Barta's bound for the XY model on a polyhedron of 20 triangles and 2 pentagons

For 15 spins 1/2, H = Σ (−SᵢˣSⱼˣ − SᵢʸSⱼʸ) over 35 bonds: the path 1–2–…–15, 1–5, 1–13, 1–14, 2–11, 2–13, 3–9, 3–11, 4–6, 4–9, 5–14, 6–8, 6–9, 6–14, 7–14, 7–15, 8–10, 9–11, 10–12, 11–13, 12–15, 13–15. Bound the lowest energy E with total Sᶻ = 1/2, and the step from E to the lowest energy with Sᶻ = 3/2.

Bounds are rounded outwards (lower ones down, upper ones up) unless marked “about”, and the stars' minima are rounded down. Errors and the step's range come from the printed bounds.

Every exchange element is −1/2, though the graph has odd loops, so E ≥ min Hψ/ψ for any ψ > 0 on the 6435 configurations with 7 spins down. If a counts antiparallel bonds, ψ = 1 has Hψ/ψ = −0.5a. As a is at most 24 and averages 35×2×7×8/(15×14) = 56/3, −12 ≤ E ≤ −9.333.

Take ψ = tᵃ with t = 1.11. Exchanging an antiparallel bond's spins adds −½t^(the change in a) to the diagonal energy. The worst configuration at each a:
a | configurations | down spins of the worst | Hψ/ψ
24 | 105 | {1,4,6,7,10,11,13} | −½(4 + 20t⁻²) ≥ −10.117
22 | 1030 | {2,5,6,7,9,11,12} | −½(2t² + 12 + 8t⁻²) ≥ −10.479
20 | 1970 | {2,3,5,6,7,11,12} | −½(6t² + 12 + 2t⁻²) ≥ −10.508
18 | 1825 | {1,2,3,5,7,8,10} | −½(2t⁴ + 6t² + 10) ≥ −10.215
16 | 1000 | {1,2,3,6,7,8,9} | −½(3t⁴ + 8t² + 5) ≥ −9.706
14 | 340 | {2,3,6,7,8,9,11} | −½(8t⁴ + 4t² + 2) ≥ −9.537
12 | 140 | {2,3,4,6,7,8,9} | −½(t⁶ + 9t⁴ + t² + 1) ≥ −8.883
10 | 25 | {3…9} | −½(2t⁶ + 6t⁴ + 2t²) ≥ −7.657
So E ≥ −10.508. Raising t worsens the row a = 20, and lowering it a = 22. Numerically, those values of a hold 37% and 32% of the true state's weight.

For comparison, a star of d bonds with Sᶻ = m has its lowest level at −Δ/4 − ½√((d+1)²/4 + (Δ² − 1)m²) if |m| ≤ (d − 1)/2, where Δ = 0 is the zz coupling. Its polarized states, at Δd/4, lie higher. H is half the sum of the stars of 4 and 6 bonds around every site, with the minima −½√(2.5² − 1×0.5²) and −½√(3.5² − 1×0.5²), so E ≥ ½(−10×1.225 − 5×1.733) = −10.4575.

The eigenvector certifies −9.76048 ≤ E ≤ −9.76047. Barta's and Rayleigh's bounds, each optimized, with parameters counted after symmetry and errors relative to that upper end:
  tᵃ (1 parameter): −10.491 (7.5%) and −9.726 (0.35%)
  a factor per bond and site (4 parameters): −10.329 (5.8%) and −9.733 (0.28%)
  + pairs at distance 2 (9 parameters, 0.1 s): −9.871 (1.1%) and −9.76004 (0.0044%)
  + all pairs (9 parameters): −9.871 (1.1%) and −9.76004 (0.0044%)
Rayleigh's best t is about 1.139, and at its unrounded value Barta's bound is about −10.7.

With 6 spins down, such functions give [−9.535, −9.40977]. So by them alone the step lies between −9.535 + 9.76004 = 0.22504 and −9.40977 + 9.871 = 0.46123. That sector's eigenvector certifies [−9.41040, −9.41039], and the two eigenvectors narrow the difference to [0.35007, 0.35009].